Temple's bound with a proved gap for a 12-site piece of the triangular lattice in the Hubbard model

The sites, with one orbital each, lie on a triangular grid:

 1   2               3
   4   5       6   7
     8   9  10  11
      12

The 18 nearest-neighbour bonds are 1–2, 4–5, 6–7, 8–9–10–11, 1–4, 2–4, 2–5, 3–7, 4–8, 5–8, 5–9, 6–10, 6–11, 7–11, 8–12 and 9–12. The Hamiltonian is H = −t Σ hᵢⱼ + U Σ nᵢ↑nᵢ↓, where hᵢⱼ = Σσ (c†ᵢσ cⱼσ + h.c.) hops along a bond. Here t = 1 and U = 4, so energies are in units of t.

With six electrons and total spin 0, this finite lattice model has 15,730 multiplets, with energies E₀ ≤ E₁ ≤ …. We bound E₀ from both sides, using only products of the Hamiltonian with vectors.

Bounds are rounded outwards: lower ones (including Temple's ρ) down, and upper ones (the mean energies) up. Differences and percentages come from the printed numbers.

Temple's inequality says that a state with mean energy m and variance σ² gives E₀ ≥ m − σ²/(ρ − m), provided that m < ρ ≤ E₁. It follows from ⟨(H − E₀)(H − ρ)⟩ ≥ 0. A Ritz value for E₁ is an upper bound, so it can't serve as ρ. But the repulsion is positive, so no level Eⱼ falls as U grows, and at U = 0 all are known. The one-electron levels are −3.4144, −2.6784, −1.7820, −0.7567, 0, 0.1933, 0.6790, 1, 1.1633, 1.6635, 1.7792 and 2.1531. Listing their occupations from the lowest up, the free singlets begin:

level | occupations | energy
E₀ | 222 | −15.7496
E₁ | 2211 | −14.7243
E₂ | 22101 | −13.9676
E₃ | 2121 | −13.8279
E₄ | 221001 | −13.7743
E₅ | 2202 | −13.6990
E₆ | 2210001 | −13.2886
E₇ | 1221 | −13.0919
E₈ | 21201 | −13.0712
E₉ | 22100001 | −12.9676
E₁₀ | 22011 | −12.9423
E₁₁ | 212001 | −12.8779
E₁₂ | 221000001 | −12.8043
E₁₃ | 2112 | −12.8026
E₁₄ | 220101 | −12.7490
E₁₅ | 2120001 | −12.3922
E₁₆ | 12201 | −12.3352
E₁₇ | 2210000001 | −12.3041
E₁₈ | 2201001 | −12.2633
E₁₉ | 22100000001 | −12.1884
E₂₀ | 22002 | −12.1856
E₂₁ | 122001 | −12.1419
E₂₂ | 21200001 | −12.0712
E₂₃ | 1212 | −12.0666
E₂₄–E₂₅ | 21111 | −12.0459
E₂₆ | 220011 | −11.9923
E₂₇ | 22010001 | −11.9423
E₂₈ | 212000001 | −11.9079
E₂₉ | 2022 | −11.9062
E₃₀–E₃₁ | 211101 | −11.8526
E₃₂ | 221000000001 | −11.8145
E₃₃ | 220002 | −11.7990
E₃₄ | 220100001 | −11.7790
E₃₅ | 1220001 | −11.6562

The free E₁ gives ρ = −14.725, but at U = 4 the best trial state has m = −13.518037, which is above it. So start from E₃₅ ≥ −11.657 and raise U in steps, with the start and the steps planned from the numerical low spectrum up to the final U. Eⱼ ≥ x means that at most j levels lie below x, so finding i of them in a window under x leaves at most j − i below the window, there and at all larger U. Residuals verify each value to 10⁻⁴ (2.3 s in all, without the planning).

U | known | eigenvalues found below that | conclusion
0.1 | E₃₅ ≥ −11.657 | −11.6927, −11.7155, −11.7261, −11.7634, −11.7780, −11.8186, −11.8234, −11.8599, −11.9229, −11.9586, −11.9620, −11.9682, −11.9930, −12.0586, −12.0865, −12.1019, −12.1823, −12.2195, −12.2492, −12.3071 | E₁₅ ≥ −12.308
0.45 | E₁₅ ≥ −12.308 | −12.3414, −12.4257, −12.4668, −12.5129, −12.6109, −12.6511, −12.7294, −12.7930, −12.9032 | E₆ ≥ −12.904
0.9 | E₆ ≥ −12.904 | −12.9441, −13.1055, −13.1728, −13.2569 | E₂ ≥ −13.257
2.7 | E₂ ≥ −13.257 | −13.2683 | E₁ ≥ −13.269

So ρ = −13.269 is valid at U = 4, whereas such a chain from E₂₇ or E₃₀ is estimated to end near −13.31. The trial states are Lanczos vectors grown from the free ground singlet, which has Σ⟨nᵢ↑nᵢ↓⟩ = 0.0573 + 0.0954 + 0.0016 + 0.0982 + 0.0512 + 2×0.0801 + 0.0576 + 0.0799 + 0.1220 + 0.0440 + 0.0502 = 0.8176, and so m ≈ −15.7496 + 4×0.8176. The tridiagonal matrix begins with −12.48, −3.64, 2.89, 0.96, 6.25 on its diagonal and 2.98, 3.93, 6.16, 8.93 beside it. Lehmann's bound is Temple's for the vector of the same Krylov space that makes it highest. Widths are shares of the 1.04 that m gains in all.

Lanczos steps | m ≥ E₀ | σ² | ρ − m | Temple | width | Lehmann | width
0 | −12.479 | 8.91 | −0.790 | no bound | – | no bound | –
1 | −13.392 | 1.32 | 0.123 | −24.2 | 1039% | −23.5 | 972%
2 | −13.480 | 0.220 | 0.211 | −14.53 | 101% | −14.37 | 86%
3 | −13.498 | 0.122 | 0.229 | −14.04 | 52% | −13.83 | 32%
4 | −13.508 | 0.0412 | 0.239 | −13.69 | 18% | −13.62 | 11%
6 | −13.5147 | 0.0110 | 0.2457 | −13.560 | 4.4% | −13.538 | 2.2%
8 | −13.5166 | 0.00486 | 0.2476 | −13.537 | 2.0% | −13.5242 | 0.73%
10 | −13.517477 | 0.00192 | 0.248477 | −13.5253 | 0.75% | −13.5202 | 0.26%
12 | −13.51787 | 0.000910 | 0.24887 | −13.5216 | 0.36% | −13.5190 | 0.11%
15 | −13.518027 | 0.000074 | 0.249027 | −13.51833 | 0.029% | −13.51819 | 0.016%
20 | −13.518037 | 0.00000051 | 0.249037 | −13.518040 | 0.00029% | −13.518040 | 0.00029%

Taking E₀ ≈ −13.518037, after three steps the upper bound is off by 0.020 and Temple's by 0.52. The inequality allows the admixed states to sit at ρ, 0.249 above E₀, while their typical excitation energy σ²/(m − E₀) is 0.122/0.020 ≈ 6.1. The numerical E₁ ≈ −12.817 in place of ρ would narrow Temple's last bracket by a factor of 2.81. Temple's result is −13.518040 ≤ E₀ ≤ −13.518037. This singlet is nondegenerate, with the next at least 0.249037 higher.